Fermions at fillings 3/8, 1/2 and 2/3 of the lowest Landau level, with V₁ = 1, V₃ = 0.2 and V₅ = 0.2

Spin-polarized fermions on the infinite plane are confined to the lowest Landau level, with ν particles per flux quantum. A pair with relative angular momentum m costs Vₘ, with V₁ = 1, V₃ = 0.2 and V₅ = 0.2, and all others zero. We bound e, the least energy per particle, in this projected model.

Bounds are rounded outwards: lower ones down, and upper ones (the trial states' energies) up. Gaps and percentages come from the printed numbers.

The guiding centres Rⱼ have a structure factor s = ⟨|Σⱼ exp(ik·Rⱼ)|²⟩/N ≥ 0, averaged over angles and without the mean density's peak. Write x = k² and [f] = ∫s f exp(−x/2) dx. A particle has on average aₘ = 2ν − 2(−1)ᵐ + [Lₘ] ≥ 0 partners of relative angular momentum m, with Laguerre's Lₘ(x). The statistics make aₘ = 0 for even m. Pairs of holes can't be negative in number either, so aₘ ≥ 8 − 4/ν for odd m. With U = L₁ + 0.2L₃ + 0.2L₅ = 7/5 − (13/5)x + (13/10)x² − (11/30)x³ + (1/24)x⁴ − (1/600)x⁵, e = ½ΣVₘaₘ = 1.4ν + 1.4 + [U]/2. Since s ≥ 0, any W ≤ U has [W] ≤ [U]. A certificate is a W whose moment the constraints bound from below. Interval arithmetic proves each inequality for all x > 0.

Those are the pair constraints. For three-fermion operators O, ⟨O†O + OO†⟩ ≥ 0 gives matrix conditions on the same unknowns. T2 is for a pair with odd m and a hole with angular momentum j about it, up to some m + j. Its diagonal is aₘ/4 + [ψ] ≥ 1, where ψ = 2(i!/(i + l)!) xˡ Lᵢ⁽ˡ⁾(x)² exp(−x/2), i = min(m, j) and l = |m − j|. T1 is for three particles, up to some total angular momentum, and starts with 3a₁ + a₃ ≥ 16 − 16/(3ν).

ν = 3/8.
W = −0.877L₀ + 0.447L₁ − 0.38L₂ − 0.138L₄ + 0.121L₅ − 0.035L₆ = −0.862 + 0.47x − 0.523x²/2 + 0.042x³/6 − 0.058x⁴/24 + 0.089x⁵/120 − 0.035x⁶/720 ≤ U

x | 0.5 | 1 | 2.3 | 4 | 5.6 | 7 | 10 | 16.9
U | 0.382 | −0.227 | −1.106 | −2.707 | −4.986 | −6.837 | −11.27 | −340
W | −0.692 | −0.648 | −1.106 | −2.776 | −4.993 | −7.041 | −13.92 | −341

So [W] = −3.996 + 1.724ν + 0.447a₁ + 0.121a₅, and e ≥ 1.925 − 1.67475 = 0.25025.

ν = 1/2. Use T2 for m = 5 and j = 3, with ψ = (1/10)x²(10 − 10x + (5/2)x² − (1/6)x³)² exp(−x/2). The optimum with pair constraints alone violates it, with a₅/4 + [ψ] = 0.508.
W = −0.467L₀ + 0.78L₁ − 0.436L₂ + 0.26L₃ − 0.188L₄ + 0.04175L₅ − 0.053L₆ + 0.167ψ = −0.06225 + 0.17325x − 1.1615x²/2 + 1.1345x³/6 − 0.77425x⁴/24 + 0.27625x⁵/120 − 0.053x⁶/720 + 0.167ψ ≤ U

x | 0.5 | 1.3 | 2.6 | 5 | 7 | 10 | 15
U | 0.382 | −0.476 | −1.310 | −4.100 | −6.837 | −11.27 | −139
W | 0.003 | −0.476 | −1.311 | −4.103 | −9.174 | −32.83 | −173

So [W] = −34027/12000 + 0.167(a₅/4 + [ψ] − 1) + 0.26(3a₁ + a₃ − 16/3), and e ≥ 2.1 − 34027/24000 = 16373/24000.

ν = 2/3.
W = −1.11L₀ + 0.4L₁ − 0.4L₂ − 0.1L₄ + 0.2L₅ = −1.01 − 0.2x + x²/2 − 1.6x³/6 + 0.9x⁴/24 − 0.2x⁵/120 ≤ U

x | 0.5 | 1 | 2.5 | 4 | 7 | 9.5 | 15
U | 0.382 | −0.227 | −1.239 | −2.707 | −6.837 | −9.932 | −139
W | −1.016 | −0.941 | −1.250 | −2.983 | −7.351 | −9.942 | −159

So [W] = −281/150 + 0.4(a₁ − 2) + 0.2(a₅ − 2), and e ≥ 7/3 − 281/300 = 419/300.

Upper bounds come from Hartree–Fock states. Uniform occupation gives 2νΣVₘ, and each density wave adds its direct energy less its exchange. Laughlin's 1/p state has aₘ = 0 for m < p, so its energy is at most the largest that the constraints then allow. Two crystals that converged poorly are left out.

State | ν = 3/8 | ν = 1/2 | ν = 2/3
uniform occupation | 1.050 | 1.400 | 1.867
stripes | 0.700 (period 3.3) | 1.102 (period 3.3) | 1.691 (period 3.3)
triangular Wigner crystal | 0.624 | 1.044 | 1.645 (of holes)
triangular crystal of 2-particle bubbles | 0.757 | 1.119 | 1.732 (of holes)
domains of Laughlin's 1/3 and 2/3 | 0.793 | 1.295 | 1.671
triangular crystal of 3-particle bubbles | – | – | 1.830 (of holes)

Optimized lower bounds follow, first from the pair constraints up to a given m, and last with one group of them left out.

Constraints | ν = 3/8 | ν = 1/2 | ν = 2/3 | Time
m ≤ 5 | 0.106 | 0.524 | 1.399 | 0.03 s
m ≤ 7 | 0.252 | 0.663 | 1.481 | 0.04 s
m ≤ 11 | 0.253 | 0.665 | 1.483 | 0.06 s
m ≤ 15 | 0.267 | 0.665 | 1.488 | 0.07 s
m ≤ 19 | 0.268 | 0.666 | 1.488 | 0.09 s
pairs and T1 to 15 | 0.293 | 0.810 | 1.488 | 0.2 s
pairs and T2 to 4 | 0.268 | 0.666 | 1.488 | 0.1 s
pairs and T2 to 10 | 0.314 | 0.810 | 1.502 | 0.5 s
pairs and T1 to 15 and T2 to 16 | 0.381 | 0.863 | 1.528 | 1.2 s
m ≤ 19 without aₘ ≥ 0 | 0.131 | 0.665 | 1.488 | –
m ≤ 19 without hole pairs | – | – | 1.376 | –

With gaps relative to the best trial energy:
At ν = 3/8, 0.381 ≤ e ≤ 0.624 (39%); T1 and T2 close 32% of the gap that pairs leave.
At ν = 1/2, 0.863 ≤ e ≤ 1.044 (17%); T1 and T2 close 52% of the gap that pairs leave.
At ν = 2/3, 1.528 ≤ e ≤ 1.645 (7.1%); T1 and T2 close 25% of the gap that pairs leave.

The first amplitudes at the relaxations' optima are uncertified, and 0 means under 0.0005.

m | 1 | 3 | 5 | 7
ν = 3/8: aₘ with pair constraints | 0 | 2.68 | 0 | 4.10
with T1 and T2 | 0 | 2.98 | 0.84 | 0.90
in the best trial state | 0.46 | 1.80 | 2.13 | 1.34
ν = 1/2: aₘ with pair constraints | 0.25 | 4.65 | 0.75 | 0.15
with T1 and T2 | 0.76 | 3.24 | 1.61 | 1.38
in the best trial state | 1.17 | 2.58 | 1.99 | 1.50
ν = 2/3: aₘ with pair constraints | 2.00 | 2.89 | 2.00 | 4.64
with T1 and T2 | 2.00 | 3.22 | 2.07 | 2.84
in the best trial state | 2.14 | 2.70 | 3.04 | 2.76